Lowest energy at 5/2 flux quanta per cell in a rectangular lattice with plane group pg

A spinless charge in the infinite plane has H = (−i∇ − A)² + V, with

V = −0.5 C₁ − 0.6 C₂ − 0.2 C₃
C₁ = cos x
C₂ = sin x sin y
C₃ = sin 2y

The coordinates are the phases bᵢ·r of the cell's reciprocal basis, so ∇² = ∂x² + 1.5∂y², with energies in units of ħ²b₁²/2m. Reciprocal vectors G = (h, j) have integer entries, and |G|² = h² + 1.5j². Lengths are in units of 1/b₁. The field B = curl A is uniform, and B times the cell's area is 2π × 5/2. Bound the bottom E₀ of the spectrum.

Bounds are rounded outwards (lower ones down, upper ones up) unless marked ≈, and the factors exp(−X/2) and √(1 − exp(−X)) below are rounded up. Percentages come from the printed numbers.

The cell's area is 4π²/√1.5, so B ≈ 0.4873105, and without V the Landau levels are (2n + 1)B. Term by term V ≥ −(0.5×1 + 0.6×1 + 0.2×1) = −1.3, and subdividing the cell proves V ≥ v = −0.895. Hence E₀ ≥ B + v ≥ −0.408. By the diamagnetic inequality, E₀ is also at least its value with no field, which plane waves put above −0.149. To mix the two, let K = (−i∇ − A)² ≥ B and write H = 0.7K + (0.3K + V). The bracket is at least the bottom of −0.3∇² + V, which plane waves put above −0.329. So E₀ ≥ 0.7B − 0.329 ≥ 0.012, better than either.

Let P project on the lowest Landau level. It turns a wave exp(iG·r) into exp(−X/2) times a unitary, with X = |G|²/2B. These are the waves of V and V²:

wave | G² | sum of coefficients' sizes ≤ | X | exp(−X/2) ≤
C₁ | 1 | 1 | 1.026 | 0.599
C₂ | 2.5 | 1 | 2.565 | 0.278
C₃ | 6 | 1 | 6.156 | 0.047
C₄ = sin x cos y | 2.5 | 1 | 2.565 | 0.278
C₅ = cos 2x | 4 | 1 | 4.10 | 0.129
C₆ = sin 2x sin y | 5.5 | 1 | 5.64 | 0.060
C₇ = cos 2y | 6 | 1 | 6.156 | 0.047
C₈ = cos x sin 2y | 7 | 1 | 7.18 | 0.028
C₉ = cos 2x cos 2y | 10 | 1 | 10.3 | 0.006
C₁₀ = sin x cos 3y | 14.5 | 1 | 14.9 | 0.001
C₁₁ = cos 4y | 24 | 1 | 24.6 | 0.001

So ‖PVP‖ ≤ 0.5×0.599 + 0.6×0.278 + 0.2×0.047 = 0.4757. Each wave leaks out of the level with amplitude √(1 − exp(−X)), so the squared coupling to higher levels is at most (0.5×0.801 + 0.6×0.961 + 0.2×0.999)² ≤ 1.386. It's also at most ‖PV²P‖, and
V² = 0.235 + 0.12 C₄ + 0.035 C₅ + 0.3 C₆ − 0.09 C₇ + 0.2 C₈ + 0.09 C₉ − 0.12 C₁₀ − 0.02 C₁₁
makes that at most 0.235 + 0.12×0.278 + 0.035×0.129 + 0.3×0.06 + 0.09×0.047 + 0.2×0.028 + 0.09×0.006 + 0.12×0.001 + 0.02×0.001 ≤ 0.302. The two blocks of H are at least B − 0.4757 ≥ 0.0116 and 3B + v ≥ 0.5669. The 2×2 matrix with that diagonal and squared coupling 0.302 gives E₀ ≥ −0.327, which is no improvement. From above, the level's Gaussian state damps each wave by exp(−X). Centred at (0, 1/6)π, where C₁ ≈ 1.00, C₂ ≈ 0 and C₃ ≈ 0.87, it gives E₀ ≤ 0.308.

The unitaries for (1, 0) and (0, 1) commute up to exp(±2πi × 2/5), so they reduce to 5×5 clock and shift matrices, times phases exp(iθ₁) and exp(iθ₂). Now let P keep N levels. At each θ, Ritz's method gives an upper bound. Any E < (2N + 1)B + v is a lower one if no eigenvalue falls below it on subtracting [PV²P − (PVP)²]/[(2N + 1)B + v − E] (Schur). The best state's energy is stationary in θ, so a grid of half-spacing δ misses it by at most ½Σ|V(G)|(|h| + |j|)²δ² ≈ 1.85δ², an allowance that the lower bounds include.

N | (2N + 1)B + v | E₀ ≥ | E₀ ≤ | width/(B − E₀) | allowance for θ | time
1 | 0.57 | −0.062 | 0.166 | 62% | 0.0023 | 0.2 s
2 | 1.54 | 0.068 | 0.152 | 23% | 0.0023 | 0.2 s
4 | 3.49 | 0.111 | 0.131 | 5.4% | 0.00025 | 0.8 s
8 | 7.39 | 0.1173 | 0.1184 | 0.30% | 2.8×10⁻⁵ | 3.9 s
20 | 19.08 | 0.117509 | 0.117539 | 0.0081% | 2.8×10⁻⁵ | 25 s

So 0.117509 ≤ E₀ ≤ 0.117539, and the lattice lowers the energy by between 0.369771 and 0.369802. The lowest level's upper bound alone finds 87% of the proved 0.369771. At other fields:

flux quanta | B | E₀ | B − E₀
0 | 0 | [−0.149, −0.148] | [0.148, 0.149]
2 | 0.3898 | [0.044, 0.047] | [0.342, 0.346]
5/2 | 0.4873105 | [0.117509, 0.117539] | [0.369771, 0.369802]
6 | 1.1695 | [0.676, 0.679] | [0.490, 0.494]